Quantum Max Cut on a graph with 13 vertices and 17 edges

On 13 qubits, hᵢⱼ = (1 − SWAPᵢⱼ)/2 projects on a singlet. Bound the top eigenvalue λ of Σ hᵢⱼ over the 17 edges 1–2, 1–4, 2–3, 2–10, 3–4, 4–5, 5–6, 5–11, 6–7, 6–9, 7–8, 8–9, 8–10, 10–11, 11–12, 11–13, 12–13.

Bounds are rounded outwards (lower ones down, upper ones up). Percentages come from the printed bounds, and the share of λ that the matching achieves is rounded down.

Any state's score bounds λ from below. A maximum cut, {1,3,5,7,9,10,12,13} | {2,4,6,8,11}, misses 12–13, and scores 16/2 as a product state. Singlets on the matching 2–10, 3–4, 5–11, 6–9, 7–8, 12–13 leave 1/4 on the other edges, and score 6 + 11/4 = 8.75.

From above, a star of d edges has Σh ≤ (d+1)/2, so the positive parts of 2⟨h⟩ − 1 form a fractional matching. Its dual, yᵢ + yⱼ ≥ 1 with y = 1 on {2,4,6,8,11,12} (0 elsewhere), gives λ ≤ (17 + 6)/2 = 11.5.

Squares of Hermitian operators are nonnegative, and expand by h² = h and {hᵢⱼ, hᵢₖ} = (hᵢⱼ + hᵢₖ − hⱼₖ)/2. Images are under the 32 symmetries generated by (12 13), (7 9), (2 4)(5 10)(6 8), (1 3) and (1 7)(2 6)(3 9)(4 8)(5 10).
  (2 − (h₁,₂ + h₂,₃ + h₂,₁₀))² = 4 − 2(h₁,₂ + h₂,₃ + h₂,₁₀) − 0.5(h₁,₃ + h₁,₁₀ + h₃,₁₀), weight 3, 4 images
  (3 − 2(h₅,₁₁ + h₁₀,₁₁))² = 9 − 6(h₅,₁₁ + h₁₀,₁₁) − 2h₅,₁₀, weight 1
  (3 − 2(h₁₁,₁₂ + h₁₁,₁₃ + h₁₂,₁₃))² = 9 − 6(h₁₁,₁₂ + h₁₁,₁₃ + h₁₂,₁₃), weight 1
The weighted sum is ≥ 0, with constant 4×3×4 + 9 + 9 = 66. Dropping non-edges, each coefficient of −h should reach 6:
  8 edges like 1–2: 3×2 = 6
  2–10, 4–5, 5–6, 8–10: 3×2 = 6
  5–11, 10–11: 6
  11–12, 11–13: 6
  12–13: 6
So λ ≤ 66/6 = 11.

Diagonalization certifies 10.6348 ≤ λ ≤ 10.6349. Measured from the lower end, the stars are 8.1% off and these squares 3.4%. At level k of a hierarchy, a semidefinite program finds the best sum of squares of degree-k polynomials in Paulis or swaps:
  Pauli level 1 (19 moments): λ ≤ 15.8751, 49% off
  swap level 1 (269 moments, 0.1 s): λ ≤ 10.7428, 1.0% off
  Pauli level 2 (269 moments, 0.6 s): λ ≤ 10.6700, 0.33% off
  swap level 1 plus products of two edges (666 moments, 0.9 s): λ ≤ 10.6361, 0.012% off

Uncertified ⟨h⟩ at swap level 1 (in brackets, the top eigenstate), for one edge of each symmetry class: 0.69 (0.70) on 1–2, 0.57 (0.54) on 2–10, 0.72 (0.70) on 5–11, 0.26 (0.25) on 11–12, 0.99 (1.00) on 12–13.

Total spin 13/2 scores 0. For each lower total spin S, the top eigenvalue, and its bound from swap level 1 with ⟨hS²⟩ = S(S+1)⟨h⟩ imposed:
  S = 11/2, irrep [12,1], dimension 13 − 1 = 12: x/2 ≈ 2.866, where x² − 8x + 13 = 0; bound 2.880
  S = 9/2, irrep [11,2], dimension 78 − 13 = 65: 5.310; bound 5.601
  S = 7/2, irrep [10,3], dimension 286 − 78 = 208: 7.441; bound 7.799
  S = 5/2, irrep [9,4], dimension 715 − 286 = 429: 8.991; bound 9.357
  S = 3/2, irrep [8,5], dimension 1287 − 715 = 572: 10.187; bound 10.421
  S = 1/2, irrep [7,6], dimension 1716 − 1287 = 429: 10.635; bound 10.739
Only S = 1/2 has a bound reaching λ.

By the printed squares alone, the matching achieves 8.75/11 ≥ 79.5% of λ.